Exact dimer ground states of a spin-½ chain with one dimer per cell

Each cell n ∈ ℤ has spins aₙ and bₙ of length ½ (ħ = 1), in that order. With Tₙ = aₙ + bₙ,

H = D + λV, D = Σₙ 0.5 Tₙ², V = Σₙ [aₙ₊₁·Tₙ − bₙ₊₁·Tₙ − aₙ₊₂·Tₙ].

Singlets on these dimers have energy 0. Bracket the range −λ₋ ≤ λ ≤ λ₊ in which no state is lower.

Bounds are rounded outwards (lower ones down, upper ones up), but values after ≈ are rounded to the nearest. Percentages come from the printed bounds.

If C is a spin, or a sum of spins, outside a dimer of total spin T, and has length at most ℓ, then −r T²/2 ≤ C·T ≤ ℓ T²/2, with r = 1 for ℓ = ½ and ℓ + 1 otherwise, the triplet being the worst case. H ≥ 0 as long as each dimer's term in D pays for its terms in λV.

For λ > 0, the terms of V, grouped by dimer, obey aₙ₊₁·Tₙ − (bₙ₊₁ + aₙ₊₂)·Tₙ ≥ −(1 + 1) Tₙ²/2, so λ₊ ≥ 1/2. H is also the sum of the translates of

0.27 T₁² + 0.22 T₂² + 0.01 T₃² + λ[0.5 a₂·T₁ + 0.5 a₃·T₂ − 0.4 b₂·T₁ − 0.6 b₃·T₂ − a₃·T₁],

which on a₁…b₃ first turns negative at |λ| = 0.7015 for total spin 0, 0.5969 for 1, 0.5989 for 2 and 2.0000 for 3, so λ₊ ≥ 0.596.

Any state with ⟨λV⟩ < 0 wins once |λ| > ⟨D⟩/|⟨V⟩|. Trial states that gained little or nothing are left out. As a product state that repeats every two cells, couple b₁ + b₂ (spin 1) with a₂ to total spin ½, pointing up, so that, for example, ⟨b₁·a₂⟩ = −1/2, ⟨bᶻ₁⟩ = 1/3 and ⟨aᶻ₂⟩ = −1/6; point a₁ up. Per cell this has ⟨D⟩ = 7/12 and ⟨V⟩ = −49/72, so λ₊ ≤ 6/7 ≈ 0.8571. The best state of a finite run, with singlets elsewhere, gives λ₊ ≤ 0.7770 on a₁…b₃ (total spin 1), 0.7383 on a₁…b₄ (1), 0.7282 on a₁…b₅ (1) and 0.7246 on a₁…b₆ (1). Matrix-product states of bond dimension χ give λ₊ ≤ 0.66550/0.93671 ≤ 0.7105 (χ = 4) and 0.64762/0.91690 ≤ 0.7064 (χ = 8). The shares printed above for a₁…b₃ are rounded, so its optimized bound below is higher. Sharing each term among its copies in a cluster, equally or optimally, gives these lower bounds on λ₊:

best cluster tried of each length | equal shares | optimized | short of 0.7064 by | time
a₁…a₃ | 0.465 | 0.571 | 19% | 0.03 s
a₁…b₃ | 0.433 | 0.598 | 15% | 0.03 s
a₁…a₄ | 0.569 | 0.639 | 9.5% | 0.04 s
a₁…b₄ | 0.496 | 0.644 | 8.8% | 0.06 s
a₁…a₅ | 0.601 | 0.662 | 6.3% | 0.1 s
a₁…b₅ | 0.538 | 0.6659 | 5.7% | 0.2 s
a₁…a₆ | 0.626 | 0.676 | 4.3% | 1 s
a₁…b₆ | 0.567 | 0.6779 | 4.0% | 5 s

So 0.6779 ≤ λ₊ ≤ 0.7064. The lower bound comes from the row a₁…b₆, and the upper from the state with χ = 8, by separate certificates that are not printed.

For λ < 0, the terms of −V, grouped by dimer, obey (bₙ₊₁ + aₙ₊₂)·Tₙ − aₙ₊₁·Tₙ ≥ −(2 + 1/2) Tₙ²/2, so λ₋ ≥ 2/5. H is also the sum of the translates of

0.175 T₁² + 0.3 T₂² + 0.025 T₃² + λ[0.45 a₂·T₁ + 0.45 a₃·T₂ + 0.1 a₄·T₃ − 0.55 b₂·T₁ − 0.45 b₃·T₂ − 0.25 a₃·T₁ − 0.75 a₄·T₂],

which on a₁…a₄ first turns negative at |λ| = 0.4729 for total spin ½, 0.6104 for 3/2 and 0.8787 for 5/2 (and no sooner for any other), so λ₋ ≥ 0.472.

As a product state that repeats every cell, couple a₁ with b₂ to a singlet, so that ⟨a₁·b₂⟩ = −3/4. Per cell this has ⟨D⟩ = 3/4 and ⟨V⟩ = 3/4, so λ₋ ≤ 1. Finite runs give λ₋ ≤ 0.7357 on a₁…b₃ (total spin 1), 0.6517 on a₁…b₄ (0), 0.6060 on a₁…b₅ (0) and 0.5908 on a₁…b₆ (0). The shares printed above for a₁…a₄ are rounded, so its optimized bound below is higher. Clusters give these lower bounds on λ₋:

best cluster tried of each length | equal shares | optimized | short of 0.5908 by | time
a₁…a₃ | 0.326 | 0.444 | 25% | 0.03 s
a₁…b₃ | 0.368 | 0.454 | 23% | 0.03 s
a₁…a₄ | 0.419 | 0.4749 | 20% | 0.04 s
a₁…b₄ | 0.417 | 0.477 | 19% | 0.06 s
a₁…a₅ | 0.454 | 0.510 | 14% | 0.1 s
a₁…b₅ | 0.430 | 0.512 | 13% | 0.3 s
a₁…a₆ | 0.480 | 0.531 | 10% | 1 s
a₁…b₆ | 0.448 | 0.532 | 10% | 6 s

So 0.532 ≤ λ₋ ≤ 0.5908. The lower bound comes from the row a₁…b₆, and the upper from the finite run a₁…b₆, by separate certificates that are not printed.